Two-dimensional Be₂⁷⁺ at a bond length of 0.6: a lower bound from the local energy, built term by term

An electron moves in the xz plane around two fixed nuclei on the z axis: A, of charge 4, at z = −0.3, and B, of charge 4, at z = 0.3. Its distances are a from A and b from B. E is the ground-state energy. In atomic units, without the constant Coulomb energy between A and B,
  H = −∇²/2 + V, with V = −4/a − 4/b.
A large variational calculation gives E ≈ −39.8219 (computed), and the continuum starts at 0. The task is to prove a lower bound without a basis set.

Use the elliptic coordinates λ = 5(a + b)/3 and μ = 5(a − b)/3, and let p = λ² − μ², so that λ ≥ 1, −1 ≤ μ ≤ 1 and V = −80λ/(3p). The lowest state is unique and has no nodes, so it is a function of λ and μ that is even in μ. With Δ = ∇²,
  |∇λ|² = 100(λ² − 1)/(9p), |∇μ|² = 100(1 − μ²)/(9p), ∇λ·∇μ = 0, Δλ = 100λ/(9p), Δμ = −100μ/(9p).

The local energy of φ = exp(−S) is
  W = Hφ/φ = V + ΔS/2 − |∇S|²/2.
For any state ψ of this form, integration by parts gives ⟨ψ|H − W|ψ⟩ = ∫|∇ψ − ψ∇φ/φ|²/2 ≥ 0, so E ≥ inf W (Barta's inequality). Here S must be finite inside the region. It may have cusps, but no kink across a line, which would add a delta function to W. W is concave in the coefficients of S, so optimizing them is a convex problem with one constraint for each configuration, and only a few constraints are active. Adding a multiple of f to S changes W at the rate Δf/2 − ∇S·∇f. It can raise the best bound by at most its coefficient times the sum of these rates, weighted by the active constraints' Lagrange multipliers. Limits are for ε → 0⁺. Where W diverges, the constraint is that its leading coefficient is not negative, and the rates are those of that coefficient. The rates use the printed coefficients. Multipliers and optimized values are only computed. The multipliers add up to 1, apart from those where W diverges, and negligible ones are left out. “Proved” means that W ≥ the bound, with its denominators cleared, was verified rigorously for all configurations by Bernstein subdivision. Proved bounds are rounded down, and the gaps and their percentages come from the bounds and E as printed.

Start with S = αλ, for which
  W = −50α²(λ² − 1)/(9p) + 10(5α − 24)λ/(9p).
With α = 4.8, E ≥ −128 is proved, which leaves a gap of 88 to the computed E.
At the optimum, the active constraints are:
  (1) λ = 1.5, μ = 1 (on the axis, 0.15 from B): W = −50α²/9 + 20α/3 − 32, multiplier 1
  (2) λ = 1 + ε, μ = 1 (at B): εW → 25α/9 − 40/3, multiplier 17

Each new term comes from a scan of simple ones, with constants sized from the variational wave function. Every candidate in turn is added, with all the coefficients roughly optimized, and one is picked by how much of the gap it closes, with a penalty for a long Δf. The other candidates shown are sampled afterwards, favouring those that gain, but leaving out any that beat it or nearly tie. Pairs of the candidates shown are tried too, though some may be skipped. A pair is kept only if it looks clearly better than those tried that include the term picked and have no tiny coefficient. The search also tries dropping a term that it added earlier, or changing any constant in it. These tries are reported only when they are adopted.

Round 1. About 25 candidates are tried for a term βf, including these:
  f = λμ², Δf = 100λ(2 − 3μ²)/(9p).
  f = μ², Δf = 200(1 − 2μ²)/(9p).
  f = λ/(3 + λ), Δf = (100λ/(3 + λ) + 100(2 − 3λ²)/(3 + λ)² + 200(λ³ − λ)/(3 + λ)³)/(9p).
  f = ln(λ), Δf = 100/(9λ²p).
  f = μ²/λ, Δf = 100(2/λ − 2μ²/λ³ − 3μ²/λ)/(9p).
  f = ln(0.5 + λ²), Δf = (200(2λ² − 1)/(0.5 + λ²) + 400(λ² − λ⁴)/(0.5 + λ²)²)/(9p).
  f = ln(2 − μ²), Δf = (200(2μ² − 1)/(2 − μ²) + 400(μ⁴ − μ²)/(2 − μ²)²)/(9p).
With all the coefficients optimized again:
  f | rates at (1), (2) | weighted sum | best β | bound
  λμ² | −60, −2.8 | −110 | −1.5 | −66
  μ² | −8.9, −5.6 | −100 | −1.1 | −45
  λ/(3 + λ) | −7.3, 0.52 | 1.5 | no gain (meaning under about 1% of what is left to gain)
  ln(λ) | −34, 2.8 | 14 | no gain
  μ²/λ | 18, −8.3 | −120 | −1.4 | −51
  ln(0.5 + λ²) | −53, 3.7 | 9.9 | no gain
  ln(2 − μ²) | 8.9, 5.6 | 100 | 1.2 | −53
Keep μ², so that S = αλ + βμ².
With β = −1.15 and α = 2.66, E ≥ −44.9 is proved, which leaves a gap of 5.1.
At the optimum, the active constraint is:
  (1) λ = 1.098, μ = 0.91 (0.056 from B): multiplier 1

Round 2. About 25 candidates are tried for a term γf, including these:
  f = μ⁴, Δf = 400(3μ² − 4μ⁴)/(9p).
  f = 1/λ, Δf = 100(1/λ − 2/λ³)/(9p).
  f = μ²/λ.
  f = μ²/(2 + μ²), Δf = (200(1 − 2μ²)/(2 + μ²) + 200(6μ⁴ − 5μ²)/(2 + μ²)² + 800(μ⁴ − μ⁶)/(2 + μ²)³)/(9p).
  f = μ⁶, Δf = 200(5μ⁴ − 6μ⁶)/(3p).
  f = ln(λ).
  f = ln(0.3 + λ² − μ²), Δf = (400(λ² − μ² − λ⁴ + μ⁴)/(0.3 + λ² − μ²)² − 400(1 − λ² − μ²)/(0.3 + λ² − μ²))/(9p).
With all the coefficients optimized again:
  f | rate at (1) | best γ | bound
  μ⁴ | 17 | 0.26 | −41.4
  1/λ | 4.5 | 0.047 | −44.7
  μ²/λ | 3.7 | 0.053 | −44.7
  μ²/(2 + μ²) | −1.5 | −3.2 | −40.5
  μ⁶ | 42 | 0.089 | −42.1
  ln(λ) | −2.5 | −0.091 | −44.6
  ln(0.3 + λ² − μ²) | −41 | −0.026 | −44.3
Keep μ²/(2 + μ²), so that S = αλ + βμ² + γμ²/(2 + μ²).
With γ = −3.2, β = −0.444 and α = 2.5, E ≥ −40.54 is proved, which leaves a gap of 0.72.
At the optimum, the active constraints are:
  (1) λ = 1.106, μ = 0.73 (0.11 from B): multiplier 0.7
  (2) λ = 1.104, μ = 1 (on the axis, 0.031 from B): multiplier 0.3
Constraint (2) lies on μ = 1, where
  W = −50α²/9 − 100(9β + 2γ)/(81(λ² − 1)) + 10(5α − 24)λ/(9(λ² − 1)).

Round 3. About 20 candidates are tried for a term δf, including these:
  f = ln(1.3 + μ) + ln(1.3 − μ), Δf = (−100μ/(1.3 + μ) − 100(1 − μ²)/(1.3 + μ)² + 100μ/(1.3 − μ) − 100(1 − μ²)/(1.3 − μ)²)/(9p).
  f = λμ².
  f = 1/λ², Δf = 200(2/λ² − 3/λ⁴)/(9p).
  f = ln(2 − μ²).
  f = 1/λ.
  f = μ²/(0.5 + μ²), Δf = (200(1 − 2μ²)/(0.5 + μ²) + 200(6μ⁴ − 5μ²)/(0.5 + μ²)² + 800(μ⁴ − μ⁶)/(0.5 + μ²)³)/(9p).
  f = ln(5 + λ²), Δf = (200(2λ² − 1)/(5 + λ²) + 400(λ² − λ⁴)/(5 + λ²)²)/(9p).
With all the coefficients optimized again:
  f | rates at (1), (2) | weighted sum | best δ | bound
  ln(1.3 + μ) + ln(1.3 − μ) | −25, 74 | 4.7 | 0.051 | −40.39
  λμ² | 24.3, −55.8 | 0.27 | no gain
  1/λ² | 7.3, 22 | 12 | 0.019 | −40.33
  ln(2 − μ²) | −19, 51 | 2 | 0.11 | −40.37
  1/λ | 2.7, 8.1 | 4.3 | 0.055 | −40.31
  μ²/(0.5 + μ²) | 3.1, −11 | −1.1 | −0.32 | −40.11
  ln(5 + λ²) | 0.32, 1.2 | 0.58 | 0.43 | −40.28
Keep μ²/(0.5 + μ²), so that S = αλ + βμ² + γμ²/(2 + μ²) + δμ²/(0.5 + μ²).
With δ = −0.32, γ = −2.57, β = −0.5213 and α = 2.49, E ≥ −40.13 is proved, which leaves a gap of 0.31.
At the optimum, the active constraints are:
  (1) λ = 1.105, μ = 0.77 (0.10 from B): multiplier 0.63
  (2) λ = 1.106, μ = 1 (on the axis, 0.032 from B): multiplier 0.28
  (3) λ = 1.1, μ = 0 (in the midplane): multiplier 0.09
Constraint (3) lies on μ = 0, where
  W = 50(2β + γ + 4δ)/(9λ²) − 50α²(λ² − 1)/(9λ²) + 10(5α − 24)/(9λ).

Round 4. About 18 candidates are tried for a term ηf, including these:
  f = 1/λ.
  f = μ²/(0.2 + μ²), Δf = (200(1 − 2μ²)/(0.2 + μ²) + 200(6μ⁴ − 5μ²)/(0.2 + μ²)² + 800(μ⁴ − μ⁶)/(0.2 + μ²)³)/(9p).
  f = λ², Δf = 200(2λ² − 1)/(9p). It makes ε²W → −200η²/9 at λ = 1/ε + 1, μ = 0, so η = 0.
  f = ln(5 + λ²).
  f = λμ².
With all the coefficients optimized again:
  f | rates at (1), (2), (3) | weighted sum | best η | bound
  1/λ | 2.9, 8.3, 1.2 | 4.3 | 0.056 | −39.906
  μ²/(0.2 + μ²) | −0.18, −6.9, 46 | 2.1 | 0.020 | −40.084
  ln(5 + λ²) | 0.40, 1.0, 0.28 | 0.56 | 0.43 | −39.877
  λμ² | 23.2, −55.2, 10.1 | 0.069 | no gain
Keep ln(5 + λ²), so that S = αλ + βμ² + γμ²/(2 + μ²) + δμ²/(0.5 + μ²) + η ln(5 + λ²).
With η = 0.43, δ = −0.316, γ = −2.55, β = −0.5222 and α = 2.3386, E ≥ −39.879 is proved, which leaves a gap of 0.057.
At the optimum, the active constraints are:
  (1) λ = 1.28, μ = 1 (on the axis, 0.084 from B): multiplier 0.34
  (2) λ = 1, μ = 0.77 (between A and B, 0.069 from B): multiplier 0.32
  (3) λ = 1.269, μ = 0.77 (0.15 from B): multiplier 0.21
  (4) λ = 1.28, μ = 0 (in the midplane): multiplier 0.13
  (5) λ = 1 + ε, μ = 1 (at B): εW → 25α/9 − 50β/9 − 100γ/81 − 100δ/81 + 25η/27 − 40/3, multiplier 1.5

Round 5. About 11 candidates are tried for a term ζf, including these:
  f = ln(1.3 − μ²), Δf = (200(2μ² − 1)/(1.3 − μ²) + 400(μ⁴ − μ²)/(1.3 − μ²)²)/(9p).
  f = λμ².
  f = 1/λ².
  f = ln(3 + λ² − μ²), Δf = (400(λ² − μ² − λ⁴ + μ⁴)/(3 + λ² − μ²)² − 400(1 − λ² − μ²)/(3 + λ² − μ²))/(9p).
  f = μ²/(0.2 + μ²).
With all the coefficients optimized again:
  f | rates at (1), (2), (3), (4), (5) | weighted sum | best ζ | bound
  ln(1.3 − μ²) | 58, −72, −29, −5.2, 19 | 18 | 0.00070 | −39.873
  λμ² | −39, 40, 11, 8.7, −2.8 | −1.2 | no gain
  1/λ² | 28, −27, 17, 11, −5.6 | −2.5 | −0.0035 | −39.872
  ln(3 + λ² − μ²) | −6.65, −2.56, −9.37, −4.78, 3.70 | −0.12 | no gain
  μ²/(0.2 + μ²) | −2.4, −0.34, −0.14, 34, −0.77 | 2.3 | 0.020 | −39.846
Keep μ²/(0.2 + μ²), so that S = αλ + βμ² + γμ²/(2 + μ²) + δμ²/(0.5 + μ²) + η ln(5 + λ²) + ζμ²/(0.2 + μ²).
With ζ = 0.02, η = 0.43, δ = −0.374, γ = −2.475, β = −0.5295 and α = 2.33735, E ≥ −39.848 is proved, which leaves a gap of 0.026.
At the optimum, the active constraints are:
  (1) λ = 1.28, μ = 0.7 (0.17 from B): multiplier 0.64
  (2) λ = 1.27, μ = 0.967 (0.091 from B): multiplier 0.18
  (3) λ = 1, μ = 0.967 (between A and B, 0.0099 from B): multiplier 0.09
  (4) λ = 1, μ = 0.21 (between A and B, 0.24 from B): multiplier 0.09

Round 6. Try other constants in the term ln(5 + λ²), written as ln(k + λ²):
  k = 1: −40.0334
  k = 10: −39.8401
  k = 30: −39.9010
Keep k = 10, so that S = αλ + βμ² + γμ²/(2 + μ²) + δμ²/(0.5 + μ²) + η ln(10 + λ²) + ζμ²/(0.2 + μ²).
With ζ = 0.02, η = 0.613, δ = −0.373, γ = −2.479, β = −0.52864 and α = 2.37, E ≥ −39.8408 is proved, which leaves a gap of 0.019.
At the optimum, the active constraints are:
  (1) λ = 1.073, μ = 0.97 (0.031 from B): multiplier 0.366
  (2) λ = 1.07, μ = 0.7 (0.11 from B): multiplier 0.33
  (3) λ = 1.9, μ = 0.7 (0.36 from B): multiplier 0.2
  (4) λ = 1.073, μ = 0.21 (0.26 from B): multiplier 0.1
  (5) λ = 1.9, μ = 0.2 (0.51 from B): multiplier 0.004

Round 7. About 9 candidates are tried for a term κf, including these:
  f = μ²/λ.
  f = 1/λ².
  f = λμ².
  f = ln(1.1 − μ²), Δf = (200(2μ² − 1)/(1.1 − μ²) + 400(μ⁴ − μ²)/(1.1 − μ²)²)/(9p).
  f = ln(0.3 + λ² − μ²).
One more from the sample is left out, because its weighted sum of rates is unreliable.
With all the coefficients optimized again:
  f | rates at (1), (2), (3), (4), (5) | weighted sum | best κ | bound
  μ²/λ | −31, 24, 6.3, 12, 2.3 | −0.96 | no gain
  1/λ² | 4.4, 0.79, 8.0, 0.84, 7.0 | 3.6 | 0.0023 | −39.8329
  λμ² | −27, 29, 0.43, 14, 6.8 | 1.2 | no gain
  ln(1.1 − μ²) | −27, −65, −14, −13, −3.9 | −35 | −0.000030 | −39.8390
  ln(0.3 + λ² − μ²) | 22, −33, −27, −7.9, −20 | −9.1 | −0.00015 | −39.8388
Keep 1/λ², so that S = αλ + βμ² + γμ²/(2 + μ²) + δμ²/(0.5 + μ²) + η ln(10 + λ²) + ζμ²/(0.2 + μ²) + κ/λ².
With κ = 0.0023, ζ = 0.02, η = 0.5615, δ = −0.373, γ = −2.477, β = −0.529 and α = 2.38368, E ≥ −39.8334 is proved, which leaves a gap of 0.012.

In all, S = 2.38368λ − 0.529μ² − 2.477μ²/(2 + μ²) − 0.373μ²/(0.5 + μ²) + 0.5615 ln(10 + λ²) + 0.02μ²/(0.2 + μ²) + 0.0023/λ²
gives E ≥ −39.8334. The gap is 0.013% of the first one, and 0.029% of the binding energy. Optimized, all the terms give −39.8329, and leaving out one that was added earlier would give:
  without μ²: −41.37
  without μ²/(2 + μ²): −40.92
  without μ²/(0.5 + μ²): −40.07
  without ln(10 + λ²): −39.894
  without μ²/(0.2 + μ²): −39.863